Gap of a valence-bond solid of spins 5/2 and 3

An infinite chain repeats the sites A, B, C, of spins 5/2, 5/2, 3. H = Σhᵢ has P(4) + P(5) on AB, P(7/2) + P(9/2) + 3P(11/2) on BC and 2P(7/2) + 2P(9/2) + P(11/2) on CA, where P(J) projects two neighbours on total spin J. Bound the bulk gap Δ.

All bounds are rounded outwards (lower ones down, upper ones up). The percentage width comes from the printed bounds, as does the percentage after “at least”, which is rounded down.

The ground state Ω has n = 2, 3, 3 spin-½ singlets on AB, BC, CA, which caps J at 3, 5/2, 5/2, and is unique by the AKLT argument. With x = Sᵢ·Sᵢ₊₁:
AB: J = 0, 1, 2, 3, 4, 5 has x = −35/4, −31/4, −23/4, −11/4, 5/4, 25/4, so h = −(4x + 35)(4x + 31)(4x + 23)(4x + 11)(8x − 55)/29030400
BC: J = 1/2, 3/2, 5/2, 7/2, 9/2, 11/2 has x = −10, −17/2, −6, −5/2, 2, 15/2, so h = (x + 10)(2x + 17)(x + 6)(32x² − 314x + 775)/554400
CA: J = 1/2, 3/2, 5/2, 7/2, 9/2, 11/2 has x = −10, −17/2, −6, −5/2, 2, 15/2, so h = (x + 10)(2x + 17)(x + 6)(86x² − 947x + 2375)/831600

Upper bounds. The single mode ΣuᵢSᵢᶻΩ is orthogonal to Ω. Sᵢᶻ raises a bond's total spin J by at most 1, so the bond costs K|uᵢ − uᵢ₊₁|², with K the product of the top J's probability, the mean squared matrix element and the first penalty. Correlations are ⟨SᵢᶻSⱼᶻ⟩ = (Sᵢ+1)(Sⱼ+1)/3 times −n/(n+2) for each bond between.
bond | J: probability | squared element | K | −n/(n+2)
AB | 0: 1/8, 1: 63/200, 2: 7/20, 3: 21/100 | 3 → 4: 20/21 | 1/5 | −1/2
BC | 1/2: 1/3, 3/2: 32/75, 5/2: 6/25 | 5/2 → 7/2: 10/7 | 12/35 | −3/5
CA | 1/2: 1/3, 3/2: 32/75, 5/2: 6/25 | 5/2 → 7/2: 10/7 | 24/35 | −3/5
For uᵢ = (−1)ⁱ a cell has energy 172/35 and squared norm 5512/123, so Δ ≤ 0.110. Multiplying uᵢ by 2, 5, 1 on A, B, C changes these to 991/35 and 147733/492, so Δ ≤ 0.0943. Optimizing a plane wave that alters Ω's matrix-product tensors on 1, 2 sites (29, 164 parameters, 0.08 s) gives Δ ≤ 0.0942, 0.0649 at a phase per cell of π. On 1 site, waves with Sᶻ = 0, 1, 2 give 0.0942, 0.0942, 0.296.

On three sites the penalized spins of the two bonds overlap by 6j symbols. The lowest sectors of h₁ + h₂ with several states in which both bonds can be penalized:
sites | total spin | bond spins | overlaps | least nonzero level
ABC | 2 | 4,5 × 7/2,9/2 | [[13√2/42,√22/42], [√33/63,√3/126]] | 57624E⁴ − 230496E³ + 333494E² − 205996E + 45375 = 0, E = 0.5390
ABC | 3 | 4,5 × 7/2,9/2,11/2 | [[4√11/21,19√55/462,√66/154], [2√66/63,5√330/1386,√11/462]] | 0.2499
ABC | 4 | 4,5 × 7/2,9/2,11/2 | [[4/7,25√11/154,√6006/462], [2√26/21,5√286/462,1/√924]] | 0.06119
ABC | 5 | 4,5 × 7/2,9/2,11/2 | [[√26/42,25√154/462,√66/22], [√39/9,5√231/198,1/√99]] | 6468E⁴ − 45276E³ + 106503E² − 98375E + 28405 = 0, E = 0.5276
BCA | 1 | 7/2 × 7/2 | [[2/7]] | 6/7
BCA | 2 | 7/2,9/2 × 7/2,9/2 | [[38/63,4√11/63], [4√11/63,5/126]] | 4802E⁴ − 28812E³ + 58065E² − 44541E + 10494 = 0, E = 0.4247
BCA | 3 | 7/2,9/2,11/2 × 7/2,9/2,11/2 | [[37/63,2√5/9,√6/21], [2√5/9,239/1386,√30/231], [√6/21,√30/231,1/462]] | 0.09116
BCA | 4 | 7/2,9/2,11/2 × 7/2,9/2,11/2 | [[1/21,46√11/231,√6006/231], [46√11/231,191/462,√546/231], [√6006/231,√546/231,1/66]] | 0.5847
CAB | 2 | 7/2,9/2 × 4,5 | [[13√2/42,√33/63], [√22/42,√3/126]] | 14406E⁴ − 86436E³ + 181153E² − 154497E + 45375 = 0, E = 0.6784
CAB | 3 | 7/2,9/2,11/2 × 4,5 | [[4√11/21,2√66/63], [19√55/462,5√330/1386], [√66/154,√11/462]] | 0.3263
CAB | 4 | 7/2,9/2,11/2 × 4,5 | [[4/7,2√26/21], [25√11/154,5√286/462], [√6006/462,1/√924]] | 0.07976
CAB | 5 | 7/2,9/2,11/2 × 4,5 | [[√26/42,√39/9], [25√154/462,5√231/198], [√66/22,1/√99]] | 19404E⁴ − 135828E³ + 323360E² − 300994E + 91533 = 0, E = 0.6126
Over all sectors, listed or not, the nonzero levels are at least 0.0611 on ABC; 0.0911 on BCA; 0.0797 on CAB. As H² ≥ Σ(hᵢ + hᵢ₊₁)² − Σhᵢ², and h² is at most its largest weight times h, H² ≥ γH holds with γ, set by BC, equal to 0.0611 + 0.0911 − 3, which is not positive.

Lower bounds. Let εₘ be the least nonzero level of m consecutive terms with open ends. Terms more than 1 apart commute, so their products are ≥ 0, and ‖h‖ ≤ 3. Squaring the block and adding its translates, as Knabe did, then gives Δ ≥ (mεₘ − 3)/(m − 1), which no length below makes positive. More flexibly, a semidefinite program makes Σᵢⱼhᵢhⱼ/(m − |i − j|) − γΣhᵢ/m + Y⊗1 − 1⊗Y ≥ 0 on the block, where Y acts on the excited states of m − 1 terms, within each total spin. Over all translates Y cancels and only distant products are missing, so H² ≥ γH and Δ ≥ γ.
m | largest matrix | εₘ ≥ | its total spin and sites | unknowns in Y | γ | seconds
2 | 6 | 0.0611 | 4, ABC | 8 | fails (≈ −1.1) | 0.08
3 | 28 | 0.0645 | 2, CABC | 195 | fails (≈ −0.12) | 0.5
4 | 141 | 0.0669 | 4, ABCAB | 5154 | 0.0376 | 34

What mattered at m = 4. Each version of that inequality is limited by a worst block state (uncertified), whose products at distance 0, 1, … add up to about the best γ, in units of its energy. With Y = 0 it has 11, 35, 40, 14% of its energy on successive terms, whereas Y forces equal shares, on average over where the block starts.
version | % of its energy in the leading parts of h | products by distance | γ
Y = 0 | BC(7/2): 31, AB(4): 28, CA(7/2): 20, BC(9/2): 9, the rest: 12 | 1.257, −1.691, 0.188, 0.003 | none
no products beyond distance 1 | AB(4): 25, BC(7/2): 25, CA(7/2): 21, BC(9/2): 11, the rest: 18 | 1.306, −1.677 | none
full | BC(7/2): 33, AB(4): 32, CA(7/2): 18, BC(9/2): 7, the rest: 10 | 1.2288, −1.4060, 0.2073, 0.0075 | 0.0376

So 0.0376 ≤ Δ ≤ 0.0649, a width of 42% of the upper bound. The bound from the best explicit u above is too high by at least 45%.